Two-sided Dirac bounds for a muon bound to a uniformly charged Cf nucleus

In the continuum in three dimensions (ħ = c = 1, unit mass), the radial Dirac equations are G′ + κG/r = (1 + E − V)F and F′ − κF/r = (1 − E + V)G, with V = −0.715(3 − r²/16.81)/8.2 for r < 4.1 and −0.715/r beyond. This models a fixed nucleus with Z = 98, with rounded parameters and no other forces, and mc² is taken as 105.7 MeV. Bound the lowest level above −1 for κ = −3 (3d5/2), κ = 2 (3d3/2) and κ = −4 (4f7/2). Errors are relative to the binding energy 1 − E.

Bounds are rounded outwards (lower ones down, upper ones up). Errors come from the printed numbers.

Eliminating F shows that Q = ∫[(G′ + κG/r)²/(1 + E − V) + (1 − E + V)G²] dr vanishes on an eigenfunction. Its denominator is positive for E > −1, as V ≤ 0. Completing the square with any guess y(r) for −F/G gives Q ≥ ∫(1 + y²)(L − E)G² dr, where L = V + (1 − y² + y′ − 2κy/r)/(1 + y²). So E ≥ inf L. Since Q falls as E rises, any G with Q < 0 at a trial energy under 1 puts a level below it (Talman's minimax). Averages are taken in G². From a simple start, and with coefficients from convex optimization, each step adds the term that does best and can be rounded and proved in interval arithmetic, with near ties going to the shorter formula. A few of the others, picked by rank, are compared with it, using unrounded and uncertified optima. The tables give L at a few radii, the lower bound's error, and the time to round and prove it. Errors are measured from the middle of a validated node count's interval.

Take κ = −3 (3d5/2). As V ≥ −0.715/r, E ≥ √(1 − (0.715/3)²) ≥ 0.971183 (0.24%).
1. With y = 0.12091, y′ + 6y/r = 0.72546/r and L ≥ 0.971182, tightest at r = ∞.
A node count gives 0.97125148 < E < 0.97125149.
step | L(5) | L(8.9) | L(14) | L(20) | L(30) | error | time
1 | 0.971184 | 0.971184 | 0.971183 | 0.971183 | 0.971183 | 0.24% | 10 ms
G = r³ e^(−0.24r) has ⟨V⟩ ≈ −0.05713918 and ⟨0.24²/(1.971262 − V)⟩ ≈ 0.02840100, whose sum is below −0.028738, so E ≤ 0.971262 (0.037%). G = r^3.01 e^(−0.244r) has ⟨V⟩ ≈ −0.057895462 and ⟨(0.01/r − 0.244)²/(1.9712559 − V)⟩ ≈ 0.029151286, whose sum is below −0.0287441, so E ≤ 0.9712559 (0.015%). The Schrödinger equation gives about 0.971651, rest mass included, which these bounds exclude even without the node count.

Take κ = 2 (3d3/2).
1. With y = −2.24/r + 0.107, y′ − 4y/r = 11.2/r² − 0.428/r and L ≥ 0.96964, tightest at r ≈ 12.
2. Adding r/(25 + r²) removes 84% of the error. That gain would be 96% as large with e^(−0.1r). With y = −2.19/r + 0.121 − 0.255r/(25 + r²), y′ − 4y/r = 10.95/r² − 0.484/r + 1.275(15 + r²)/(25 + r²)² and L ≥ 0.97034, tightest at r ≈ 17.
A node count gives 0.97047226 < E < 0.97047227.
step | L(4) | L(8.4) | L(13) | L(19) | L(30) | error | time
1 | 0.97290 | 0.97026 | 0.96971 | 0.97063 | 0.97226 | 2.8% | 80 ms
2 | 0.97045 | 0.97036 | 0.97036 | 0.97035 | 0.97042 | 0.45% | 0.2 s
G = r³ e^(−0.25r) has ⟨V⟩ ≈ −0.05950647 and ⟨(5/r − 0.25)²/(1.970488 − V)⟩ ≈ 0.02999410, whose sum is below −0.029512, so E ≤ 0.970488 (0.053%). G = r^2.94 e^(−0.248r) has ⟨V⟩ ≈ −0.060223346 and ⟨(4.94/r − 0.248)²/(1.9704815 − V)⟩ ≈ 0.030704840, whose sum is below −0.0295185, so E ≤ 0.9704815 (0.031%).

Take κ = −4 (4f7/2). As V ≥ −0.715/r, E ≥ √(1 − (0.715/4)²) ≥ 0.98389452 (0.0014%).
1. With y = 0.0901006, y′ + 8y/r = 0.7208048/r and L ≥ 0.98389451, tightest at r = ∞.
A node count gives 0.983894748 < E < 0.983894749.
step | L(10) | L(16) | L(24) | L(33) | L(50) | error | time
1 | 0.98389454 | 0.98389453 | 0.98389452 | 0.98389452 | 0.98389452 | 0.0015% | 20 ms
G = r⁴ e^(−0.18r) has ⟨V⟩ ≈ −0.032174812 and ⟨0.18²/(1.9838967 − V)⟩ ≈ 0.016071437, whose sum is below −0.0161033, so E ≤ 0.9838967 (0.012%). G = r^3.94 e^(−0.179r) has ⟨V⟩ ≈ −0.03248327078 and ⟨(0.06/r + 0.179)²/(1.9838948 − V)⟩ ≈ 0.01637803189, whose sum is below −0.0161052, so E ≤ 0.9838948 (0.00032%).

Without the node counts, the best bounds above put E(2) − E(−3) between −0.097 and −0.074 MeV, which fixes the sign of this spin–orbit splitting, and E(−4) − E(2) between 1.417 and 1.433 MeV.